Casimir bounds for a Heisenberg magnet on an infinite decorated chain of five sites per cell

Site i has spin sᵢ and spin vector Sᵢ (ħ = 1). H is the sum of h over all shifts of the site numbers by multiples of 5. Enclose the ground-state energy per cell, e₀, for
  (a) h = S₁·S₂ + S₁·S₃ + 2S₁·S₄ + 2S₃·S₅ + 3S₄·S₁₀ + 3S₅·S₇ + 3S₅·S₈, with all spins 1
  (b) h = 3S₁·S₂ + 2S₁·S₃ + S₁·S₄ + S₃·S₅ + S₄·S₁₀ + 3S₅·S₇ + 2S₅·S₈, with all spins 1/2
  (c) h = S₁·S₂ + S₁·S₃ + 3S₁·S₄ + S₃·S₅ + 3S₄·S₁₀ + S₅·S₇ + S₅·S₈, with spin 1/2 on sites 1, 4 and 5; 1 on sites 2 and 3
  (d) h = 2S₁·S₂ + 4S₁·S₃ + 2S₁·S₄ + 2S₃·S₅ + 5S₄·S₁₀ + 5S₅·S₇ + 5S₅·S₈, with all spins 1

Bounds are rounded outwards (lower ones down, upper ones up). Percentages come from the rounded numbers as printed.

(a) Giving each term its own lowest eigenvalue, e₀ ≥ −30. Larger blocks can do better, and the addition of angular momenta solves some of them. Translates of a term count as the same term.

If the spins of two groups of sites add up to p ≥ q, the scalar product of their spin vectors is at least −q(p + 1). Allowing stars (a site with some of its neighbours), write h as the sum of the left sides in
  S₁·S₄ ≥ −1·2 = −2
  S₁·(S₂ + S₃ + S₄) ≥ −1·4 = −4
  S₁₀·(S₄ + S₁₂ + S₁₃) ≥ −4
  2S₁₀·(S₄ + S₈ + S₁₂ + S₁₃) ≥ −2·1·5 = −10
The shared terms add up: 1 + 1 = 2 for S₁·S₄; 1 + 2 = 3 for S₄·S₁₀, S₅·S₇, S₅·S₈. So e₀ ≥ −20. Allowing bipartite blocks (two groups with every bond between them) gains nothing.

For an upper bound, take the state, repeated every five sites, with
  S₁₀ and S₄ + S₁₂ + S₁₃ (spin 3) coupled to spin 2 up, with scalar product −4 and ⟨S₄ᶻ⟩ = ⟨S₁₂ᶻ⟩ = ⟨S₁₃ᶻ⟩ = 8/9, ⟨S₁₀ᶻ⟩ = −2/3
  S₁ᶻ = −1
In a group of sites at its largest spin p, Sᵢ acts as sᵢ/p times the group's spin, and an inner bond gives sᵢsⱼ. The moments follow from a rule: if spins p and q are coupled to total spin S with Sᶻ = S, the first has the mean z component [S(S+1) + p(p+1) − q(q+1)]/(2S + 2). A bond between separate factors of the state gives ⟨Sᵢᶻ⟩⟨Sⱼᶻ⟩. This gives ⟨h⟩ = (−1)·(8/9) + (−1)·(8/9) + 2·(−1)·(8/9) + 2·(8/9)·(−2/3) + 3·(−4/3) + 3·(−4/3) + 3·(−4/3) = −452/27 ≤ −16.7407.

Hence −20 ≤ e₀ ≤ −16.7407, a gap of 19% of the trial energy's depth below the spectrum's mean (at 0).

(b) Term by term, e₀ ≥ −39/4.

Allowing stars, write h as the sum of the left sides in
  S₁·(S₂ + S₃ + S₄) ≥ −(1/2)·(5/2) = −5/4
  2S₇·(S₅ + S₆) ≥ −2·(1/2)·2 = −2
  S₈·(S₅ + S₆) ≥ −(1/2)·2 = −1
  S₁₀·(S₄ + S₈ + S₁₂ + S₁₃) ≥ −(1/2)·3 = −3/2
Here 1 + 2 = 3 for S₁·S₂; 1 + 1 = 2 for S₁·S₃, S₅·S₈; 2 + 1 = 3 for S₅·S₇. So e₀ ≥ −23/4 = −5.75. Allowing bipartite blocks gains nothing.

For an upper bound, take the state, repeated every five sites, with
  S₇ + S₈ (spin 1) and S₅ + S₆ (spin 1) coupled to spin 0, with scalar product −2
  S₄ᶻ = 1/2
This gives ⟨h⟩ = 3·(−1/2) + 2·(−1/2) + 3·(−1/2) + 2·(−1/2) = −5.

Hence −5.75 ≤ e₀ ≤ −5, a gap of 15% of the trial energy's depth below the spectrum's mean (at 0).

(c) Term by term, e₀ ≥ −19/2.

Allowing stars, write h as the sum of the left sides in
  S₁·(S₂ + S₃ + S₄) ≥ −(1/2)·(7/2) = −7/4
  2S₄·(S₁ + S₁₀) ≥ −2
  S₁₀·(S₄ + S₈ + S₁₂ + S₁₃) ≥ −(1/2)·(9/2) = −9/4
Here 1 + 2 = 3 for S₁·S₄; 2 + 1 = 3 for S₄·S₁₀. So e₀ ≥ −6. Allowing bipartite blocks gains nothing.

For an upper bound, take the state, repeated every five sites, with
  S₄ and S₁ + S₁₀ (spin 1) coupled to spin 1/2 up, with scalar product −1 and ⟨S₁ᶻ⟩ = ⟨S₁₀ᶻ⟩ = 1/3, ⟨S₄ᶻ⟩ = −1/6
  S₂ᶻ = S₃ᶻ = −1
This gives ⟨h⟩ = (1/3)·(−1) + (1/3)·(−1) + 3·(−1/2) + (−1)·(1/3) + 3·(−1/2) + (1/3)·(−1) + (1/3)·(−1) = −14/3 ≤ −4.6666.

Hence −6 ≤ e₀ ≤ −4.6666, a gap of 29% of the trial energy's depth below the spectrum's mean (at 0).

(d) Term by term, e₀ ≥ −50.

Allowing stars, write h as the sum of the left sides in
  2S₁·S₃ ≥ −2·1·2 = −4
  2S₁·(S₂ + S₃ + S₄) ≥ −2·1·4 = −8
  3S₁₀·(S₄ + S₁₂ + S₁₃) ≥ −3·1·4 = −12
  2S₁₀·(S₄ + S₈ + S₁₂ + S₁₃) ≥ −2·1·5 = −10
Here 2 + 2 = 4 for S₁·S₃; 3 + 2 = 5 for S₄·S₁₀, S₅·S₇, S₅·S₈. So e₀ ≥ −34. Allowing bipartite blocks gains nothing.

For an upper bound, take the state, repeated every five sites, with
  S₁₀ + S₁₁ (spin 2) and S₄ + S₁₂ + S₁₃ (spin 3) coupled to spin 1 up, with scalar product −8 and ⟨S₄ᶻ⟩ = ⟨S₁₂ᶻ⟩ = ⟨S₁₃ᶻ⟩ = 2/3, ⟨S₁₀ᶻ⟩ = ⟨S₁₁ᶻ⟩ = −1/2
This gives ⟨h⟩ = 2·(−4/3) + 4·(−4/3) + 2·(−1/2)·(2/3) + 2·(2/3)·(−1/2) + 5·(−4/3) + 5·(−4/3) + 5·(−4/3) = −88/3 ≤ −29.3333.

Hence −34 ≤ e₀ ≤ −29.3333, a gap of 16% of the trial energy's depth below the spectrum's mean (at 0).